Raising a lower bound with many small moment matrices: 6 electrons in 5 orbitals of propargyl alcohol with its C2–C3 bond stretched to 3.05 Å

Propargyl alcohol (C₃H₄O, SMILES C#CCO, with its heavy atoms numbered from the left), with its C2–C3 bond stretched from 1.45 to 3.05 Å. Bond lengths in Å: C1–C2 1.20. We keep 6 electrons in 5 localized RHF/cc-pVDZ orbitals, and freeze the other 24. Filled in the mean field: 1 = p(O), 2 = σ(C2–C3), 3 = π(C1–C2). Empty: 4 = σ*(C2–C3), 5 = π*(C1–C2).

Let a_p and b_p remove an up and a down electron from orbital p, and E_pq = a_p†a_q + b_p†b_q. Then H = Σ h_pq E_pq + ½ Σ (pq|rs) (E_pq E_rs − δ_qr E_ps) is defined by these rounded integrals, with h_pq = h_qp and (pq|rs) = (qp|rs) = (rs|pq). Any others are set to zero. That can drop small repulsion integrals, apart from their mean field, which we add to h. With that and the rounding, this H is only a model of the active space. Energies are in millihartree.
h11 = −1971, h22 = −1906, h33 = −1691, h44 = −1557, h55 = −1399, h12 = −5, h13 = −1, h14 = 36, h23 = 5, h24 = −143, h25 = −6, h34 = 2, h35 = 204
(11|11) = 729, (11|22) = 194, (11|33) = 122, (11|44) = 347, (11|55) = 127, (22|22) = 486, (22|33) = 332, (22|44) = 337, (22|55) = 377, (33|33) = 475, (33|44) = 199, (33|55) = 480, (44|44) = 496, (44|55) = 219, (55|55) = 518
(12|12) = 4, (14|14) = 40, (23|23) = 20, (24|24) = 104, (25|25) = 40, (34|34) = 4, (35|35) = 131, (45|45) = 10
(11|12) = 7, (11|14) = −101, (11|23) = −3, (11|24) = −62, (11|25) = 3, (11|35) = −17, (22|12) = 9, (22|14) = 28, (22|24) = 93, (22|35) = −102, (33|12) = 12, (33|14) = 14, (33|23) = 2, (33|24) = 88, (33|34) = −2, (33|35) = 7, (44|12) = −17, (44|14) = 34, (44|23) = −2, (44|24) = −74, (44|34) = 2, (44|35) = −46, (55|12) = 14, (55|14) = 16, (55|24) = 107, (55|34) = −2, (55|35) = −10
(12|14) = −8, (12|24) = 17, (12|35) = −5, (14|24) = −7, (14|35) = −5, (15|23) = −2, (15|25) = 3, (23|25) = −26, (23|34) = 9, (23|45) = −13, (24|35) = −37, (25|34) = −11, (25|45) = 19, (34|45) = −5

E₀ is the lowest energy of this finite-basis H for 6 electrons with total spin 0. ⟨H⟩ is linear in the moments γ_pq = ⟨E_pq⟩ and Γ(pq|rs) = ⟨E_pq E_rs⟩ − δ_qr γ_ps, the spin-free one- and two-electron reduced density matrices (RDMs). As H is real, we can take the state to be real, with γ_pq = γ_qp and Γ(pq|rs) = Γ(rs|pq) = Γ(qp|sr). Minimizing ⟨H⟩ over all values of the moments that meet a chosen set of necessary conditions is a semidefinite program, and gives a lower bound (the variational 2-RDM method, or bootstrap).

Our operators are the excitations E_pq, the triplet excitations M_pq = √6 b_p†a_q, the singlet pairs S_pq = b_q a_p + b_p a_q, the triplet pairs T_pq = √6 a_q a_p, the hole pairs S† and T†, and c_p = √2 a_p and c†. The square roots only clear fractions. Averaging a state over all directions of its spin leaves γ and Γ unchanged, so we always do so, for trial states too. Then γ and Γ determine the averages of our operators' products, through ⟨a_p†a_q⟩ = γ_pq/2, ⟨a_p†b_r†b_s a_q⟩ = [2Γ(pq|rs) + Γ(ps|rq)]/6 and ⟨a_p†a_r†a_s a_q⟩ = [Γ(pq|rs) − Γ(ps|rq)]/6, and the same with a and b exchanged.

The N-representability conditions that we impose are:
- Sum rules, two for the number of electrons and one for the total spin: Σ γ_pp = 6, Σ_r Γ(pq|rr) = 5γ_pq and Σ_r Γ(pr|rq) = −γ_pq.
- The square O†O has ⟨O†O⟩ ≥ 0 for every real combination O of the operators in a chosen basis, so that their moment matrix ⟨A†B⟩ is positive semidefinite. It has a block for each type of operator, and the constant 1 counts as type E. Complete blocks give the P (S, T), Q (S†, T†) and G (E, M) conditions.

For a cubic operator O, the three-body terms cancel in the anticommutator {O†, O} = O†O + OO†, which we take as its square. So ⟨{O†, O}⟩ ≥ 0 is one more condition on the same moments (Erdahl). Cubic operators in the basis get blocks of their own, with entries ⟨{A†, B}⟩. The blocks Ec and Ma hold the products E_pq c_r (spin 1/2) and M_pq a_r (spin 3/2), and if complete they give the T2 condition. Sc and Ta hold S_pq c_r (spin 1/2) and T_pq a_r (spin 3/2), and give T1. Not all are independent, as S_pq c_r + S_qr c_p + S_rp c_q = 0.

This H is small enough to diagonalize, so we do that first. To make a trial state, we take the main kets of the exact lowest state, and optimize and round their amplitudes. This trial state, which we don't normalize, gives an upper bound. In its kets, pq creates the singlet pair a_p†b_q† + a_q†b_p†, and pp creates a_p†b_p†.
ψ = 500|11 22 33⟩ − 89|11 33 44⟩ − 80|11 22 55⟩ − 50|11 24 33⟩ − 21|11 23 45⟩ + 16|11 44 55⟩ − 14|11 33 55⟩ − 13|22 33 44⟩ + 10|11 24 55⟩ − 9|11 22 35⟩ + 9|11 35 44⟩ + 7|11 24 35⟩ − 5|12 33 44⟩ − 5|14 22 33⟩ + 3|14 22 35⟩ + 2|22 44 55⟩ + |12 33 55⟩
Its energy is U ≈ −6949.787, and its correlation energy, counted from its first ket, is 48. The orbitals hold 2.00, 1.91, 1.94, 0.09 and 0.06 electrons. By the gap we mean U minus the lower bound, and by a gain or loss a rise or fall of the lower bound. We also use E₀ to judge our progress and decide when to stop.

We start with every linear and quadratic operator in the basis. The bound is then −6953.27.

Small matrices are cheaper than large ones, so instead of enlarging that basis we now choose small sets of operators of one type, and require each set's own moment matrix to be positive semidefinite. Sets may overlap. A step can start a new set, extend one, or merge two, and its cost is the number of new entries below the diagonal. At each step we look for moves that would rule out the current minimizer, and shortlist them by cheap estimates that use ψ. We try each candidate by solving again, and keep the one that gains most for its cost. Those that we show or work through are picked afterwards: the best of each sort of move, and a random sample of the others. Choices are made before rounding, and ties or very near ties are broken arbitrarily. Gains, losses and computed bounds follow from the rounded gaps, so a very small gain or loss shows as zero. Moments, matrix entries, weights and other diagnostics are each rounded from unrounded values, so they can disagree in the last digits, or show as zero when small. Numbers are computed in floating point unless they are called proved. Proved bounds are rounded outwards, and the windows between them come from the printed numbers, as do percentages. By the minimizer we mean the optimal moments, taken near their analytic centre if they aren't unique.

Steps 1 to 18, showing only what we keep:
step | gap | choice | cost | gain
1 | 3.48 | start {M42a5, M53a5} | 1 | 0.72
2 | 2.755 | start {S22c3, S55c3} | 1 | 0.398
3 | 2.357 | start {M43a5, M52a5} | 1 | 0.419
4 | 1.938 | start {S25c3, S45c3} | 1 | 0.233
5 | 1.705 | add S33c5 to {S22c3, S55c3} | 2 | 0.156
6 | 1.549 | start {M22a4, M52a5, M53a4} | 3 | 0.179
7 | 1.370 | add M23a5 to {M43a5, M52a5} | 2 | 0.066
8 | 1.304 | start {M22a3, M23a4, M32a4} | 3 | 0.061
9 | 1.243 | start {S33c4, S35c2, S35c4} | 3 | 0.066
10 | 1.177 | add S33c2 to {S33c4, S35c2, S35c4} | 3 | 0.065
11 | 1.112 | add M44a5 to {M42a5, M53a5} | 2 | 0.039
12 | 1.073 | add S55c2 to {S25c3, S45c3} | 2 | 0.029
13 | 1.044 | add S23c5 to {S33c2, S33c4, S35c2, S35c4} | 4 | 0.071
14 | 0.973 | add M31a4 to {M22a3, M23a4, M32a4} | 3 | 0.041
15 | 0.932 | add M52a3 to {M23a5, M43a5, M52a5} | 3 | 0.023
16 | 0.909 | add S22c5 to {S22c3, S33c5, S55c3} | 3 | 0.022
17 | 0.887 | add S44c5 to {S22c3, S22c5, S33c5, S55c3} | 4 | 0.042
18 | 0.845 | add S55c2 to {S23c5, S33c2, S33c4, S35c2, S35c4} | 5 | 0.036

The dual solution is a certificate: it writes ⟨H⟩ as the bound plus nonnegative terms, such as weighted squares. A term's slack is its value in ψ, so the slacks add up to the gap and show where the bound, or ψ, falls short. In a tight certificate, an operator's square can therefore have a large weight only if the operator nearly annihilates ψ. A certificate's split into squares isn't unique, so squares that we quote in different places can come from different splits.

Step 19. The gap is 0.809. We try 23 candidates, and show 7.
Terms with most slack, taking at most one from each block: the square of E35 − 0.96 E24 − 0.57 E22 + 1.89 + … with weight 82 has 0.21; the square of S35c2 − 0.59 S23c5 + 0.38 S33c4 + 0.34 S35c4 + … with weight 28 has 0.07; the square of S23† + 0.4 S13† − 0.35 S11† − 0.16 S25† + … with weight 30 has 0.05.
candidate | a violated O | ⟨{O†, O}⟩ | in ψ | cost | gain
add M12a5 to {M42a5, M44a5, M53a5} | M53a5 + 0.35 M42a5 + 0.3 M44a5 + 0.05 M12a5 | −0.00069 | 0.0014 | 3 | 0.009
add S15c3 to {S25c3, S45c3, S55c2} | S25c3 + 0.4 S45c3 + 0.2 S15c3 − 0.08 S55c2 | −0.00044 | 0.00090 | 3 | 0.008
add S23c5 to {S25c3, S45c3, S55c2} | S25c3 + 0.2 S23c5 + 0.2 S45c3 | −0.00011 | 0.00031 | 3 | 0.010
add S33c4 to {S25c3, S45c3, S55c2} | S25c3 + 0.33 S45c3 − 0.06 S55c2 + 0.03 S33c4 | −0.00014 | 0.00038 | 3 | 0.007
add S35c2 to {S25c3, S45c3, S55c2} | S25c3 + 0.3 S45c3 − 0.26 S35c2 | −0.00017 | 0.00042 | 3 | 0.010
add S15c3 to {S23c5, S33c2, S33c4, S35c2, S35c4, S55c2} | S35c2 + 0.7 S23c5 − 0.3 S15c3 − 0.06 S55c2 | −0.00092 | 0.00069 | 6 | 0.049
start {S25c3, S35c2, S45c3} | S25c3 + 0.3 S45c3 − 0.26 S35c2 | −0.00017 | 0.00042 | 3 | 0.008
We add S15c3 to {S23c5, S33c2, S33c4, S35c2, S35c4, S55c2}.

Step 20. The gap is 0.760. We try 20 candidates, and show 7.
The minimizer has Γ(23|54) = 0.0591 (0.0566 in ψ; coefficient −26 in ⟨H⟩, counting every term with this moment) and Γ(34|45) = −0.0016 (−0.0038 in ψ; coefficient −10 in ⟨H⟩). For A = M53a5, B = M42a5, C = M44a5 and D = M14a5,
⟨{A†, A}⟩ = 3γ55 − Γ(33|55) − 2Γ(35|53) − 3Γ(55|55) = 0.02003
⟨{A†, B}⟩ = −2Γ(23|54) − Γ(24|53) = −0.07861, ⟨{B†, B}⟩ = 3γ44 − 2Γ(22|44) + Γ(22|55) − Γ(24|42) − Γ(25|52) − 2Γ(44|55) − Γ(45|54) = 0.3227
⟨{A†, C}⟩ = −2Γ(34|45) − Γ(35|44) = 0.02613, ⟨{B†, C}⟩ = −3Γ(24|44) + Γ(24|55) − Γ(25|54) = −0.1213, ⟨{C†, C}⟩ = 3γ44 − 3Γ(44|44) − Γ(44|55) − 2Γ(45|54) = 0.0588
⟨{A†, D}⟩ = −Γ(14|35) − 2Γ(15|34) = −0.013, ⟨{B†, D}⟩ = −3Γ(14|24) = −0.067, ⟨{C†, D}⟩ = 3γ14 − 3Γ(14|44) − 2Γ(14|55) − Γ(15|54) = −0.055, ⟨{D†, D}⟩ = 3γ11 − 2Γ(11|44) − 2Γ(11|55) − Γ(14|41) − Γ(15|51) + Γ(44|55) − Γ(45|54) = 5.55
So O = A + 0.36B + 0.3C + 0.01D has ⟨{O†, O}⟩ = −0.00050, against 0.0010 in ψ.
candidate | a violated O | ⟨{O†, O}⟩ | in ψ | cost | gain
merge {S25c3, S45c3, S55c2} and {S22c3, S22c5, S33c5, S44c5, S55c3} | S55c3 − 0.8 S33c5 + 0.2 S25c3 + 0.15 S22c5 + 0.03 S22c3 + 0.026 S44c5 | −0.00021 | 0.00031 | 15 | 0.006
add M12a5 to {M42a5, M44a5, M53a5} | M53a5 + 0.35 M42a5 + 0.3 M44a5 + 0.06 M12a5 | −0.00084 | 0.0016 | 3 | 0.009
add M14a5 to {M42a5, M44a5, M53a5} | M53a5 + 0.36 M42a5 + 0.3 M44a5 + 0.01 M14a5 | −0.00050 | 0.0010 | 3 | 0.006
add M24a5 to {M42a5, M44a5, M53a5} | M44a5 + 0.9 M53a5 + 0.4 M42a5 + 0.07 M24a5 | −0.0036 | 0.0023 | 3 | 0.018
add M13a4 to {M22a3, M23a4, M31a4, M32a4} | M32a4 + 0.5 M22a3 + 0.27 M23a4 + 0.2 M31a4 + 0.05 M13a4 | −0.00036 | 0.0012 | 4 | 0.005
add S15c2 to {S22c3, S22c5, S33c5, S44c5, S55c3} | S55c3 − 0.93 S33c5 + 0.18 S22c5 − 0.06 S15c2 + 0.03 S22c3 + 0.03 S44c5 | −0.00031 | 0.00046 | 5 | 0.004
add S45c3 to {S15c3, S23c5, S33c2, S33c4, S35c2, S35c4, S55c2} | S23c5 − 0.6 S45c3 − 0.4 S35c4 − 0.25 S33c4 + 0.15 S55c2 − 0.02 S33c2 | −0.0011 | 0.0011 | 7 | 0.039
We add M24a5 to {M42a5, M44a5, M53a5}.

Step 21. The gap is 0.742. We try 21 candidates, and show 7.
Slack in each block or other part of the certificate, leaving out any that rounds to zero: E 0.29, M 0.09, S 0.09, S† 0.11, T† 0.01, Ma 0.06, Sc 0.09.
The minimizer has γ55 = 0.0633 (0.0623 in ψ). For A = S55c3, B = S33c5, C = S22c3 and D = S12c3,
⟨{A†, A}⟩ = 8 − 4γ33 − 8γ55 + 4Γ(33|55) + 4Γ(55|55) = 0.00756
⟨{A†, B}⟩ = 4γ35 − 4Γ(33|35) − 4Γ(35|55) = 0.00118, ⟨{B†, B}⟩ = 8 − 8γ33 − 4γ55 + 4Γ(33|33) + 4Γ(33|55) = 0.0080
⟨{A†, C}⟩ = 4Γ(25|25) = −0.2216, ⟨{B†, C}⟩ = −4Γ(23|25) = 0.005, ⟨{C†, C}⟩ = 8 − 8γ22 − 4γ33 + 4Γ(22|22) + 4Γ(22|33) = 7.33
⟨{A†, D}⟩ = 4Γ(15|25) = −0.0566, ⟨{B†, D}⟩ = −2Γ(13|25) − 2Γ(15|23) = 0.002, ⟨{C†, D}⟩ = −4γ12 + 4Γ(12|22) + 2Γ(12|33) = −0.01, ⟨{D†, D}⟩ = 4 − 2γ11 − 2γ22 − 2γ33 + 2Γ(11|22) + Γ(11|33) + 2Γ(12|21) + Γ(22|33) = 3.71
So O = A − 0.2B + 0.03C + 0.015D has ⟨{O†, O}⟩ = −0.00024, against 0.00068 in ψ.
candidate | a violated O | ⟨{O†, O}⟩ | in ψ | cost | gain
add M33a5 to {M22a3, M23a4, M31a4, M32a4} | M32a4 + 0.9 M33a5 + 0.5 M22a3 + 0.5 M23a4 + 0.3 M31a4 | −0.0017 | 0.0020 | 4 | 0.001
add M23a4 to {M24a5, M42a5, M44a5, M53a5} | M44a5 + 0.1 M42a5 + 0.08 M23a4 + 0.08 M24a5 | −0.00065 | 0.0013 | 4 | 0.009
add M33a5 to {M24a5, M42a5, M44a5, M53a5} | M44a5 − 0.3 M33a5 + 0.1 M42a5 + 0.08 M24a5 | −0.00054 | 0.0011 | 4 | 0.007
add S12c3 to {S22c3, S22c5, S33c5, S44c5, S55c3} | S55c3 − 0.6 S33c5 + 0.1 S22c5 + 0.03 S22c3 + 0.02 S12c3 + 0.02 S44c5 | −0.00068 | 0.0010 | 5 | 0.012
add S34c5 to {S15c3, S23c5, S33c2, S33c4, S35c2, S35c4, S55c2} | S23c5 + 0.6 S34c5 − 0.27 S33c4 + 0.12 S55c2 − 0.02 S33c2 | −0.0010 | 0.0010 | 7 | 0.035
start {M23a4, M33a5, M43a4, M43a5} | M33a5 + 0.5 M43a5 + 0.3 M23a4 + 0.1 M43a4 | −0.0011 | 0.0013 | 6 | 0.001
start {M23a4, M33a5, M43a5} | M33a5 + 0.5 M43a5 + 0.24 M23a4 | −0.00087 | 0.0014 | 3 | 0.000
We add S34c5 to {S15c3, S23c5, S33c2, S33c4, S35c2, S35c4, S55c2}.

Step 22. The gap is 0.707. We try 21 candidates, and show 5.
candidate | a violated O | ⟨{O†, O}⟩ | in ψ | cost | gain
add M33a5 to {M22a3, M23a4, M31a4, M32a4} | M32a4 + 0.8 M33a5 + 0.5 M22a3 + 0.48 M23a4 + 0.3 M31a4 | −0.0015 | 0.0020 | 4 | 0.001
add M34a5 to {M23a5, M43a5, M52a3, M52a5} | M43a5 + 0.46 M52a5 − 0.4 M23a5 + 0.02 M34a5 | −0.00053 | 0.00091 | 4 | 0.013
add M12a5 to {M24a5, M42a5, M44a5, M53a5} | M44a5 + M53a5 + 0.4 M42a5 + 0.1 M12a5 + 0.07 M24a5 | −0.0010 | 0.0026 | 4 | 0.005
add M42a3 to {M24a5, M42a5, M44a5, M53a5} | M44a5 + 0.5 M53a5 + 0.26 M42a5 + 0.075 M24a5 − 0.01 M42a3 | −0.00051 | 0.0017 | 4 | 0.004
start {M23a4, M33a5, M43a5} | M33a5 + 0.6 M43a5 + 0.23 M23a4 | −0.0010 | 0.0019 | 3 | 0.000
We add M34a5 to {M23a5, M43a5, M52a3, M52a5}.

Step 23. The gap is 0.694. We try 20 candidates, and show 6.
The minimizer has Γ(44|44) = 0.0638 (0.0627 in ψ) and Γ(44|55) = 0.0177 (0.0159 in ψ). For A = M44a5, B = M42a5, C = M23a4 and D = M24a5,
⟨{A†, A}⟩ = 3γ44 − 3Γ(44|44) − Γ(44|55) − 2Γ(45|54) = 0.05928
⟨{A†, B}⟩ = −3Γ(24|44) + Γ(24|55) − Γ(25|54) = −0.1208, ⟨{B†, B}⟩ = 3γ44 − 2Γ(22|44) + Γ(22|55) − Γ(24|42) − Γ(25|52) − 2Γ(44|55) − Γ(45|54) = 0.322
⟨{A†, C}⟩ = Γ(23|54) + 2Γ(24|53) = −0.0214, ⟨{B†, C}⟩ = 0, ⟨{C†, C}⟩ = 3γ22 − 2Γ(22|33) − 2Γ(22|44) − Γ(23|32) − Γ(24|42) + Γ(33|44) − Γ(34|43) = 0.32
⟨{A†, D}⟩ = 3γ24 − 3Γ(24|44) − 2Γ(24|55) − Γ(25|54) = −0.5537, ⟨{B†, D}⟩ = −3Γ(24|24) = 1.015, ⟨{C†, D}⟩ = 2Γ(22|35) + Γ(23|52) + Γ(34|45) − Γ(35|44) = −0.056, ⟨{D†, D}⟩ = 3γ22 − 2Γ(22|44) − 2Γ(22|55) − Γ(24|42) − Γ(25|52) + Γ(44|55) − Γ(45|54) = 5.50
So O = A + 0.1B + 0.08C + 0.08D has ⟨{O†, O}⟩ = −0.00090, against 0.0013 in ψ.
candidate | a violated O | ⟨{O†, O}⟩ | in ψ | cost | gain
merge {M22a4, M52a5, M53a4} and {M23a5, M34a5, M43a5, M52a3, M52a5} | M43a5 − 0.5 M23a5 + 0.14 M53a4 − 0.03 M52a3 + 0.02 M34a5 | −0.0011 | 0.00031 | 8 | 0.010
add M22a3 to {M24a5, M42a5, M44a5, M53a5} | M44a5 − 0.16 M22a3 + 0.14 M42a5 + 0.08 M24a5 | −0.00049 | 0.0017 | 4 | 0.007
add M23a4 to {M24a5, M42a5, M44a5, M53a5} | M44a5 + 0.1 M42a5 + 0.08 M23a4 + 0.08 M24a5 | −0.00090 | 0.0013 | 4 | 0.011
add M43a5 to {M24a5, M42a5, M44a5, M53a5} | M44a5 − 0.6 M43a5 + 0.13 M42a5 + 0.07 M24a5 | −0.00085 | 0.0042 | 4 | 0.002
add M53a4 to {M23a5, M34a5, M43a5, M52a3, M52a5} | M43a5 − 0.3 M52a5 + 0.23 M53a4 − 0.03 M52a3 + 0.02 M34a5 | −0.00094 | 0.00083 | 5 | 0.009
add S22c4 to {S15c3, S23c5, S33c2, S33c4, S34c5, S35c2, S35c4, S55c2} | S23c5 − S35c2 + 0.5 S22c4 − 0.46 S33c4 + 0.23 S55c2 − 0.03 S33c2 | −0.0020 | 0.0057 | 8 | 0.013
We add M23a4 to {M24a5, M42a5, M44a5, M53a5}.

Step 24. The gap is 0.683. We try 21 candidates, and show 7.
The minimizer has γ55 = 0.0634 (0.0623 in ψ). For A = S55c3, B = S22c3 and C = S12c3,
⟨{A†, A}⟩ = 8 − 4γ33 − 8γ55 + 4Γ(33|55) + 4Γ(55|55) = 0.00668
⟨{A†, B}⟩ = 4Γ(25|25) = −0.2173, ⟨{B†, B}⟩ = 8 − 8γ22 − 4γ33 + 4Γ(22|22) + 4Γ(22|33) = 7.33
⟨{A†, C}⟩ = 4Γ(15|25) = −0.054, ⟨{B†, C}⟩ = −4γ12 + 4Γ(12|22) + 2Γ(12|33) = −0.01, ⟨{C†, C}⟩ = 4 − 2γ11 − 2γ22 − 2γ33 + 2Γ(11|22) + Γ(11|33) + 2Γ(12|21) + Γ(22|33) = 3.71
So O = A + 0.03B + 0.01C has ⟨{O†, O}⟩ = −0.00048, against 0.00018 in ψ.
candidate | a violated O | ⟨{O†, O}⟩ | in ψ | cost | gain
merge {M22a4, M52a5, M53a4} and {M23a5, M34a5, M43a5, M52a3, M52a5} | M43a5 − 0.4 M23a5 + 0.14 M53a4 − 0.03 M52a3 + 0.02 M34a5 | −0.00093 | 0.00042 | 8 | 0.011
add M11a5 to {M23a4, M24a5, M42a5, M44a5, M53a5} | M44a5 + 0.6 M11a5 + 0.1 M42a5 + 0.08 M23a4 + 0.08 M24a5 | −0.0011 | 0.00062 | 5 | 0.034
add M22a5 to {M23a4, M24a5, M42a5, M44a5, M53a5} | M22a5 − 0.7 M44a5 − 0.4 M23a4 − 0.24 M42a5 − 0.13 M24a5 | −0.0055 | 0.0027 | 5 | 0.072
add M41a3 to {M23a4, M24a5, M42a5, M44a5, M53a5} | M44a5 + 0.12 M42a5 + 0.08 M23a4 + 0.08 M24a5 − 0.01 M41a3 | −0.00036 | 0.0011 | 5 | 0.007
add S12c3 to {S22c3, S22c5, S33c5, S44c5, S55c3} | S55c3 + 0.03 S22c3 + 0.01 S12c3 | −0.00048 | 0.00018 | 5 | 0.011
add S22c4 to {S15c3, S23c5, S33c2, S33c4, S34c5, S35c2, S35c4, S55c2} | S23c5 − 0.7 S35c2 + 0.4 S22c4 − 0.4 S33c4 + 0.2 S55c2 − 0.03 S33c2 | −0.0013 | 0.0039 | 8 | 0.015
start {M23a4, M33a5, M43a5} | M33a5 + 0.6 M43a5 + 0.23 M23a4 | −0.0011 | 0.0019 | 3 | 0.001
We add M22a5 to {M23a4, M24a5, M42a5, M44a5, M53a5}.

Step 25. The gap is 0.611. We try 22 candidates, and show 6.
candidate | a violated O | ⟨{O†, O}⟩ | in ψ | cost | gain
merge {M22a3, M23a4, M31a4, M32a4} and {M22a5, M23a4, M24a5, M42a5, M44a5, M53a5} | (no short one found with round coefficients and a sizeable violation) | – | – | 15 | 0.020
add M51a3 to {M23a5, M34a5, M43a5, M52a3, M52a5} | M23a5 − 0.5 M43a5 − 0.2 M52a5 + 0.026 M52a3 − 0.01 M34a5 + 0.01 M51a3 | −0.00040 | 0.00058 | 5 | 0.009
add M12a5 to {M22a5, M23a4, M24a5, M42a5, M44a5, M53a5} | M22a5 − 0.5 M44a5 − 0.34 M23a4 − 0.2 M42a5 − 0.12 M24a5 − 0.1 M12a5 | −0.0021 | 0.00077 | 6 | 0.050
add M51a2 to {M22a5, M23a4, M24a5, M42a5, M44a5, M53a5} | M22a5 + 0.6 M53a5 − 0.32 M23a4 − 0.08 M24a5 + 0.01 M51a2 | −0.00029 | 0.0012 | 6 | 0.010
add S33c1 to {S15c3, S23c5, S33c2, S33c4, S34c5, S35c2, S35c4, S55c2} | (no short one found with round coefficients and a sizeable violation) | – | – | 8 | 0.011
start {M23a4, M32a4, M33a5, M43a5} | M33a5 + 0.5 M43a5 + 0.4 M32a4 + 0.3 M23a4 | −0.0017 | 0.0024 | 6 | 0.002
We add M12a5 to {M22a5, M23a4, M24a5, M42a5, M44a5, M53a5}.

Step 26. The gap is 0.561. We try 23 candidates, and show 7.
Terms with most slack: the square of E35 − 0.46 E24 − 0.39 E22 + 1.18 + … with weight 136 has 0.18; the square of S55 − 0.78 S44 + 0.43 S24 + 0.16 S33 + … with weight 30 has 0.05.
The minimizer has γ55 = 0.0633 (0.0623 in ψ). For A = S55c3, B = S33c5, C = S22c3 and D = S23c1,
⟨{A†, A}⟩ = 8 − 4γ33 − 8γ55 + 4Γ(33|55) + 4Γ(55|55) = 0.006730
⟨{A†, B}⟩ = 4γ35 − 4Γ(33|35) − 4Γ(35|55) = 0.00060, ⟨{B†, B}⟩ = 8 − 8γ33 − 4γ55 + 4Γ(33|33) + 4Γ(33|55) = 0.0069
⟨{A†, C}⟩ = 4Γ(25|25) = −0.2168, ⟨{B†, C}⟩ = −4Γ(23|25) = 0.005, ⟨{C†, C}⟩ = 8 − 8γ22 − 4γ33 + 4Γ(22|22) + 4Γ(22|33) = 7.332
⟨{A†, D}⟩ = −2Γ(15|25) = 0.0346, ⟨{B†, D}⟩ = 2Γ(15|23) = 0.002, ⟨{C†, D}⟩ = 2γ12 − 2Γ(12|22) + 2Γ(13|32) = 0.00, ⟨{D†, D}⟩ = 4 − 2γ11 − 2γ22 − 2γ33 + Γ(11|22) + Γ(11|33) + 2Γ(22|33) + 2Γ(23|32) = 3.73
So O = A − 0.1B + 0.03C − 0.01D has ⟨{O†, O}⟩ = −0.000075, against 0.00036 in ψ.
candidate | a violated O | ⟨{O†, O}⟩ | in ψ | cost | gain
merge {M22a3, M23a4, M31a4, M32a4} and {M12a5, M22a5, M23a4, M24a5, M42a5, M44a5, M53a5} | (no short one found with round coefficients and a sizeable violation) | – | – | 18 | 0.025
add M23a5 to {M22a4, M52a5, M53a4} | M23a5 − M52a5 + 0.6 M22a4 + 0.33 M53a4 | −0.0017 | 0.0015 | 3 | 0.000
add M31a5 to {M23a5, M34a5, M43a5, M52a3, M52a5} | M23a5 − 0.53 M43a5 − 0.2 M52a5 + 0.06 M31a5 + 0.03 M52a3 − 0.011 M34a5 | −0.00041 | 0.00074 | 5 | 0.012
add S12c3 to {S22c3, S22c5, S33c5, S44c5, S55c3} | S55c3 + 0.03 S22c3 + 0.02 S12c3 | −0.0010 | 0.0010 | 5 | 0.020
add S23c1 to {S22c3, S22c5, S33c5, S44c5, S55c3} | S55c3 − 0.6 S33c5 + 0.1 S22c5 + 0.03 S22c3 + 0.016 S44c5 − 0.01 S23c1 | −0.00026 | 0.00036 | 5 | 0.005
add S23c4 to {S22c3, S22c5, S33c5, S44c5, S55c3} | S33c5 + 0.44 S23c4 − 0.3 S22c5 − 0.03 S22c3 − 0.03 S44c5 | −0.00083 | 0.0015 | 5 | 0.006
start {M23a4, M32a4, M33a5, M43a5} | M33a5 + 0.5 M43a5 + 0.4 M32a4 + 0.3 M23a4 | −0.0020 | 0.0024 | 6 | 0.003
We add S12c3 to {S22c3, S22c5, S33c5, S44c5, S55c3}.

Step 27. The gap is 0.541. We try 20 candidates, and show 6.
Slack by part: E 0.20, M 0.06, S 0.08, S† 0.11, T† 0.01, Ma 0.03, Sc 0.05.
candidate | a violated O | ⟨{O†, O}⟩ | in ψ | cost | gain
merge {M22a3, M23a4, M31a4, M32a4} and {M12a5, M22a5, M23a4, M24a5, M42a5, M44a5, M53a5} | (no short one found with round coefficients and a sizeable violation) | – | – | 18 | 0.021
add M53a4 to {M23a5, M34a5, M43a5, M52a3, M52a5} | M43a5 − 0.5 M23a5 + 0.14 M53a4 − 0.03 M52a3 + 0.02 M34a5 | −0.00082 | 0.00031 | 5 | 0.009
add S22c4 to {S15c3, S23c5, S33c2, S33c4, S34c5, S35c2, S35c4, S55c2} | S23c5 + 0.4 S22c4 + 0.4 S35c4 − 0.2 S33c4 + 0.16 S55c2 − 0.02 S33c2 | −0.0010 | 0.0020 | 8 | 0.010
add S12c5 to {S12c3, S22c3, S22c5, S33c5, S44c5, S55c3} | S33c5 − 0.2 S22c5 − 0.1 S12c5 − 0.03 S44c5 | −0.00054 | 0.0010 | 6 | 0.006
add S25c4 to {S12c3, S22c3, S22c5, S33c5, S44c5, S55c3} | S55c3 − 0.7 S25c4 + 0.04 S22c3 − 0.03 S44c5 | −0.0013 | 0.0011 | 6 | 0.001
start {M23a4, M32a4, M33a5, M43a4} | M33a5 + 0.9 M32a4 + 0.4 M23a4 + 0.2 M43a4 | −0.0034 | 0.0014 | 6 | 0.002
We add M53a4 to {M23a5, M34a5, M43a5, M52a3, M52a5}.

Step 28, showing only what we keep:
step | gap | choice | cost | gain
28 | 0.532 | merge {M22a4, M52a5, M53a4} and {M23a5, M34a5, M43a5, M52a3, M52a5, M53a4} | 4 | 0.005

We stop here to keep the program small. We end with 6 sets and 94 entries, for which the bound is −6950.314 and the gap is 0.527:
set | loss if removed
M22a3, M23a4, M31a4, M32a4 | 0.007
M12a5, M22a5, M23a4, M24a5, M42a5, M44a5, M53a5 | 0.152
M22a4, M23a5, M34a5, M43a5, M52a3, M52a5, M53a4 | 0.099
S25c3, S45c3, S55c2 | 0.000
S15c3, S23c5, S33c2, S33c4, S34c5, S35c2, S35c4, S55c2 | 0.105
S12c3, S22c3, S22c5, S33c5, S44c5, S55c3 | 0.095
Merging all the sets of each type would take 256 entries and leave a gap of 0.497.

Completing every cubic block would leave a gap of 0.115.

The sum-of-squares certificate for the conditions that we chose, rounded to rational numbers and verified in exact arithmetic, proves E₀ ≥ −6950.314. These are some of its main squares:
weight | operator | slack
142 | E35 − 0.43 E24 − 0.38 E22 + 1.12 + … | 0.18
98 | S22† + 0.34 S24† + 0.17 S14† − 0.15 S35† + … | 0.03
92 | S35c2 + 0.71 S23c5 + 0.2 S35c4 + 0.12 S34c5 + … | 0.01
39 | M22a5 − 0.33 M23a4 − 0.29 M44a5 − 0.17 M42a5 + … | 0.02
36 | S23c5 + 0.55 S34c5 − 0.24 S33c4 + 0.21 S35c4 + … | 0.02
26 | S55c3 − 0.65 S33c5 + 0.11 S22c5 + 0.03 S22c3 + … | 0.01
Since S35c2 takes an electron from the nearly empty π*(C1–C2), and its adjoint puts an electron into the nearly full π(C1–C2), both nearly annihilate ψ, and its square averages to only 0.023 there.
Since S23c5 takes an electron from the nearly empty π*(C1–C2), and its adjoint puts an electron into the nearly full π(C1–C2), both nearly annihilate ψ, and its square averages to only 0.036 there.
To see why S55c3 and S22c3 go together, note that S55c3|11 33 55⟩ = S22c3|11 22 33⟩. These kets have amplitudes −14 and 500 in ψ, so they cancel in S55c3 + 0.028 S22c3. Its square averages to 0.000074 in ψ, against 0.0058 for S55c3 alone.

With the trial state, we have proved −6950.314 ≤ E₀ ≤ −6949.787, a window of 0.527, or 1.1% of ψ's correlation energy. Our earlier diagonalization gave E₀ ≈ −6949.850, so the lower bound is off by 0.464 and the upper by 0.063.